Three-photon Rabi model with a Stark term and a Kerr term: lowest level of a sector

A doublet (σz = ±1, σ₊ = σ₋† = |↑⟩⟨↓|) couples to an untruncated oscillator a. In units of a's quantum,
H = a†a + 0.25σz + 0.1σz a†a + 0.1a†²a² + 0.2(a³ + a†³)(σ₊ + σ₋).
Enclose the lowest energy E among the states that H connects to |0,↓⟩ (no quanta).

Bounds are rounded outwards (lower ones down, upper ones up). Gaps, misses and percentage errors come from the printed numbers.

a³σ₊ annihilates |0,↓⟩, and a†³σ₊ and a†³σ₋ alternately generate |0,↓⟩, |3,↑⟩, |6,↓⟩, |9,↑⟩, |12,↓⟩, …. In this chain d(n) = ⟨n|H|n⟩ and β(n) = ⟨n−1|H|n⟩², counting sites from 0.
|6j,↓⟩: d(2j) = 6j − 0.25 − 0.1(6j) + 0.1(6j)(6j−1) = 3.6j² + 4.8j − 0.25, β(2j) = 0.04(6j)(6j−1)(6j−2).
|6j+3,↑⟩: d(2j+1) = (6j+3) + 0.25 + 0.1(6j+3) + 0.1(6j+3)(6j+2) = 3.6j² + 9.6j + 4.15, β(2j+1) = 0.04(6j+3)(6j+2)(6j+1).
Thus d = −0.25, 4.15, 8.15, 17.35, 23.75, 37.75, 46.55, 65.35, … and β = 0, 0.24, 4.8, 20.16, 52.8, 109.2, 195.84, 319.2, ….

For any weight q > 0, a link can lower the energy by at most qψ(n)² + (β/q)ψ(n−1)², by a completed square. So H ≥ diag R, with R(n) = d(n) − q(n) − β(n+1)/q(n+1) and q(0) = 0. The weights q(2j) = 0.1(6j)(6j−1) and q(2j+1) = 0.1(6j+3)(6j+2) give
R(2j) = 3.6j² + 4.8j − 0.25 − 0.1(6j)(6j−1) − 0.4(6j+1) = 3j − 0.65,
R(2j+1) = 3.6j² + 9.6j + 4.15 − 0.1(6j+3)(6j+2) − 0.4(6j+4) = 4.2j + 1.95.
So R = −0.65, 1.95, 2.35, 6.15, 5.35, … and E ≥ R(0) = −0.65.

Now keep sites 0 to 4 exact. Beyond site 4, R(n) ≥ R(6) = 8.35 ≥ x = −0.3135, so there the pivots of H − x, eliminated inwards by p(n) = d(n) − x − β(n+1)/p(n+1), are at least q(n). From q(5) = 21, rounding down:
p(4): 24.0635 − 109.2/21 → 18.8635
p(3): 17.6635 − 52.8/18.8635 → 14.8644
p(2): 8.4635 − 20.16/14.8644 → 7.1072
p(1): 4.4635 − 4.8/7.1072 → 3.7881
p(0): 0.0635 − 0.24/3.7881 → 0.0001
All are positive, so E ≥ −0.3135. The state ψ = (200, −26, 8, −2, 1) has Σψ² = 40745 and Σdψ² = −10000 + 2805.4 + 521.6 + 69.4 + 23.75 = −6579.85, and the links subtract 2(5200√0.24 + 208√4.8 + 16√20.16 + 2√52.8) ≥ 6179, so ⟨H⟩ ≤ (−6579.85 − 6179)/40745 ≤ −0.3131.

The coupling lowers the level by S = d(0) − E ≈ 0.0633. Each row is a separate certificate, whose pivots keep more digits than the worked ones.
last site kept | lower (pivots) | upper (chain cut there) | gap/S | time
1 | −0.334 | −0.303 | 0.49 | 4 ms
2 | −0.3164 | −0.3116 | 0.076 | 4 ms
3 | −0.31355 | −0.31303 | 0.0082 | 4 ms
5 | −0.3133252 | −0.3133156 | 1.5e-4 | 5 ms
6 | −0.3133227 | −0.3133213 | 2.2e-5 | 6 ms
8 | −0.313322251 | −0.313322234 | 2.7e-7 | 5 ms

The bound −0.65 misses by 532% of S, of which 14% is ⟨R⟩ − R(0) and 86% the dropped squares. Uncertified, ⟨a†a⟩ ≈ 0.0600 and ⟨σz⟩ ≈ −0.967.

Second-order perturbation theory about site 0 gives −0.25 − 0.24/4.4 ≈ −0.30455, which is too high by 14% of S. Fourth order adds (0.24/4.4²)(0.24/4.4 − 4.8/8.4) ≈ −0.00641, and the sum, −0.31096, is too high by 3.7% of S. Without the odd links (rotating-wave approximation) the lowest level is the unpaired |0,↓⟩, at −0.25, which is too high by 100% of S.

With the couplings scaled by λ, new round weights, and the miss and S taken from each row's upper bound:
λ | bound from the least R | E | its miss/S
0.25 | −0.27500 | [−0.25344, −0.25343] | 629%
0.5 | −0.3500 | [−0.2641, −0.2640] | 614%
1.5 | −1.150 | [−0.532, −0.531] | 220%
2 | −17.85 | [−13.79, −13.78] | 30%
3 | −158.5 | [−145.3, −145.2] | 9.2%